Building a superpotential for the attractive Hellmann potential in four dimensions, one function at a time

In the continuum in four dimensions, H = −½∇² + V(r) in atomic units, with V(r) = −(1 + 10e^(−5r))/r. Bound the lowest level E with ℓ = 0 and with ℓ = 2 by factorizing H. Errors are relative to the binding energy.

Bounds are rounded outwards (lower ones down, upper ones up). Errors come from the printed numbers, unless stated otherwise.

For ℓ = 0 and any φ(r), let A = d/dr − 3/(2r) + φ. On reduced radial functions H = ½A†A + L, where L = V + ½(φ′ + 3φ/r − φ²), so E ≥ inf L (Barta), as A†A ≥ 0. If the solution of Au = 0 has a finite norm and energy, it gives the upper bound ⟨L⟩. Maximizing inf L is a convex problem. Of 27 candidate terms, each step adds the one that does best and can be rounded and proved in interval arithmetic, with near ties going to the shorter formula. A few of the others, picked by rank, are compared with it, using unrounded and uncertified optima. The tables give each step's bounds, L at a few radii, and the time to round and prove the lower bound. Errors are measured from the middle of the node count's interval.

1. Alone, 1/(0.5 + r) leaves an error of 9.4%. Using e^(−r) instead would make it 11 times as large, and using 1/√r instead would make it 24 times as large. With φ = 3.78/(0.5 + r), L = −1/r + 5.67/(r(0.5 + r)) − 9.0342/(0.5 + r)² − 10e^(−5r)/r ≥ −1.39, tightest at r ≈ 0.14 and 0.70. Here u = r^(3/2) (0.5 + r)^(−3.78).
2. Adding r e^(−25r²) removes 18% of the error. That gain would be 68% as large with r/(0.04 + r²), 19% with 1/(1 + r) and under 1% with 1/r. With φ = 3.767/(0.5 + r) + 0.4r e^(−25r²), L = −1/r + 5.6505/(r(0.5 + r)) − 8.9786445/(0.5 + r)² − 10e^(−5r)/r + 0.8e^(−25r²) − 1.5068r e^(−25r²)/(0.5 + r) − 10r²e^(−25r²) − 0.08r²e^(−50r²) ≥ −1.369, tightest at r ≈ 0.20 and 0.70. Here u = r^(3/2) (0.5 + r)^(−3.767) exp(0.008e^(−25r²)).
3. Adding r e^(−5r) removes 19% of the error. That gain would be 101% as large with r/(0.04 + r²) (a longer formula, which leaves nearly the same error), 64% with e^(−5r) and under 1% with 1/r. With φ = 3.69/(0.5 + r) + 0.4r e^(−25r²) + 1.14r e^(−5r), φ′ = −3.69/(0.5 + r)² + (0.4 − 20r²)e^(−25r²) + 1.14(1 − 5r)e^(−5r) and L ≥ −1.35, tightest at r ≈ 0.23 and 0.64.

A validated node count gives −1.2701 < E < −1.2700.
step | lower | error | upper | error | L(0.07) | L(0.25) | L(0.52) | L(1) | L(2) | time
1 | −1.39 | 9.4% | −1.239 | 2.4% | −0.66 | −1.28 | −1.34 | −1.30 | −0.81 | 10 ms
2 | −1.369 | 7.8% | −1.238 | 2.5% | −0.474 | −1.355 | −1.331 | −1.291 | −0.807 | 30 ms
3 | −1.35 | 6.3% | −1.228 | 3.3% | −1.264 | −1.348 | −1.337 | −1.246 | −0.778 | 40 ms

Refitting without one term multiplies the final unrounded error by ∞ (1/(0.5 + r)), 1.4 (r e^(−25r²)) and 1.3 (r e^(−5r)). At step 3 the dual optimum (uncertified), the lowest-energy distribution that these terms can't rule out, puts probabilities 0.0295, 0.2678 and 0.7027 at r ≈ 0.08410, 0.2234 and 0.6372. Its ⟨r⟩ ≈ 0.510 and ⟨V⟩ ≈ −9.33 compare with the true 0.623 and −9.18.

For ℓ = 2, L = V + ½(φ′ + 7φ/r − φ²).

1. Alone, 1/√r leaves an error of 16%. Using 1/r instead would make it 2.3 times as large, and using e^(−0.2r) instead would make it 21 times as large. With φ = 1/√r, L = 3.25/r^(3/2) − 1.5/r − 10e^(−5r)/r ≥ −0.0474, tightest at r ≈ 11. Here u = r^(7/2) exp(−2√r).
2. Adding 1/(5 + r) removes 90% of the error. That gain would be 94% as large with e^(−0.1r). With φ = 3.3/√r − 11.21/(5 + r), L = 10.725/r^(3/2) − 6.445/r − 39.235/(r(5 + r)) + 36.993/(√r (5 + r)) − 57.22705/(5 + r)² − 10e^(−5r)/r ≥ −0.0415, tightest at r ≈ 8.5 and 20. Here u = r^(7/2) (5 + r)^(11.21) exp(−6.6√r).
3. Adding r/(25 + r²) removes 80% of the error. That gain would be 93% as large with r/√(25 + r²). With φ = 3.35/√r − 14.2/(5 + r) + 2.173r/(25 + r²), L = 10.8875/r^(3/2) − 6.61125/r − 49.7/(r(5 + r)) + 47.57/(√r (5 + r)) + 8.692/(25 + r²) − 7.27955√r/(25 + r²) − 93.72/(5 + r)² + 30.8566r/((5 + r)(25 + r²)) − 4.5339645r²/(25 + r²)² − 10e^(−5r)/r ≥ −0.04095, tightest at r ≈ 6.1 and 15.

A validated node count gives −0.04081643 < E < −0.04081642.
step | lower | error | upper | error | L(4) | L(9) | L(13) | L(19) | L(30) | time
1 | −0.0474 | 16% | −0.0380 | 6.9% | 0.0312 | −0.0463 | −0.0460 | −0.0397 | −0.0302 | 10 ms
2 | −0.0415 | 1.7% | −0.04056 | 0.63% | −0.01183 | −0.04147 | −0.04125 | −0.04149 | −0.04068 | 30 ms
3 | −0.04095 | 0.33% | −0.0408065 | 0.024% | −0.03846 | −0.04091 | −0.04093 | −0.04086 | −0.03969 | 60 ms

At step 3 the dual optimum (uncertified), the lowest-energy distribution that these terms can't rule out, puts probabilities 0.157 and 0.843 at r ≈ 6.21 and 14.9. Its ⟨r⟩ ≈ 13.5 and ⟨V⟩ ≈ −0.0819 compare with the true 14.0 and −0.0816.

These factorizations alone put the excitation energy between 1.19 and 1.31.